A particle in a convex hexagon

The vertices are A(0, 0), B(1, 0), C(6, 1), D(6, 2), E(4, 3) and F(2, 3). Bound the lowest eigenvalue λ of the continuum −∇² with hard walls.

Bounds are rounded outwards (lower ones down, upper ones up), and mean energies are rounded up. Gaps and errors come from the printed bounds.

Each side has a linear function d that vanishes on it, and a point's distance from it is d/|∇d|.

side | function | length | value at (3, 2) | length/distance
AB | d₁ = y | 1 | 2 | 1/2
BC | d₂ = 5y + 1 − x | √26 | 8 | 13/4
CD | d₃ = 6 − x | 1 | 3 | 1/3
DE | d₄ = 10 − x − 2y | √5 | 3 | 5/3
EF | d₅ = 3 − y | 2 | 1 | 2
FA | d₆ = 3x − 2y | √13 | 5 | 13/5

The area is S = 11.5, the perimeter P = 14.941, and the last column adds up to Q = 10.350. As 3d₂ + 13d₅ + d₆ = 42, the inradius is R ≤ 42/(3√26 + 13 + √13) ≤ 1.317. With j = 2.4048255… the first zero of J₀, the classical inequalities for convex regions give:

name | inequality | bound
Hersch | λ ≥ (π/2R)² | 1.422
Makai | λ ≥ (πP/4S)² | 1.041
Faber–Krahn | λ ≥ πj²/S | 1.579
Pólya–Szegő | λ ≤ j²Q/2S | 2.603
Pólya | λ ≤ (πP/2S)² | 4.165

Next, |∇ψ|² = (∂yψ)² + (∂xψ)². The longest chords in these directions are (14/5)×(0, 1) (between F and (2, 1/5)) and (16/3)×(1, 0) (between C and (2/3, 1)). On a chord t×v, the squared derivative along v costs at least π²/t², so λ ≥ π²(25/196 + 9/256) ≥ 1.605.

Barta's bound is the infimum of −∇²φ/φ for a positive φ. With φ = d₁^0.1 d₂^0.9 d₃^0.7 d₄^0.3 d₅^0.5 d₆^0.7 that ratio is

0.09/d₁² + 2.34/d₂² + 0.21/d₃² + 1.05/d₄² + 0.25/d₅² + 2.73/d₆² − 0.9/(d₁d₂) + 0.12/(d₁d₄) + 0.1/(d₁d₅) + 0.28/(d₁d₆) − 1.26/(d₂d₃) + 4.86/(d₂d₄) + 4.5/(d₂d₅) + 16.38/(d₂d₆) − 0.42/(d₃d₄) + 2.94/(d₃d₆) − 0.6/(d₄d₅) − 0.42/(d₄d₆) − 1.4/(d₅d₆).

Exact Bernstein coefficients on 19 triangles show it to be at least 1.33. At (3.2, 1.9), where d = (1.9, 7.3, 2.8, 3, 1.1, 5.8), it is 1.343. This bound is below Faber–Krahn's.

Crouzeix–Raviart elements prove λ₂ ≥ 3.79, so Temple's bound is mean − variance/(3.79 − mean). The trial states are d₁d₂d₃d₄d₅d₆ times a polynomial. The mean energy and variance below belong to the polynomial that is best for Temple, and Rayleigh's upper bound has its own.

degree | terms | mean | variance | Temple | Rayleigh | gap/Rayleigh | time
0 | 1 | 2.518 | 4.82 | no bound | 2.518 | – | 5 ms
1 | 3 | 2.290 | 2.368 | 0.711 | 2.281 | 69% | 5 ms
2 | 6 | 2.221 | 1.767 | 1.094 | 2.195 | 50% | 9 ms
4 | 15 | 2.266 | 1.047 | 1.578 | 2.173 | 27% | 20 ms
6 | 28 | 2.312 | 0.804 | 1.768 | 2.167 | 18% | 30 ms
8 | 45 | 2.3521 | 0.7064 | 1.860 | 2.1635 | 14% | 40 ms

Lehmann–Goerisch with 856 quintic finite-element functions gives 2.161328 ≤ λ ≤ 2.161331. Measured from the latter, Temple's error at degree 8 is about 140 times Rayleigh's. At B, with 168.7°, ψ grows as r^1.07, but these polynomials as r².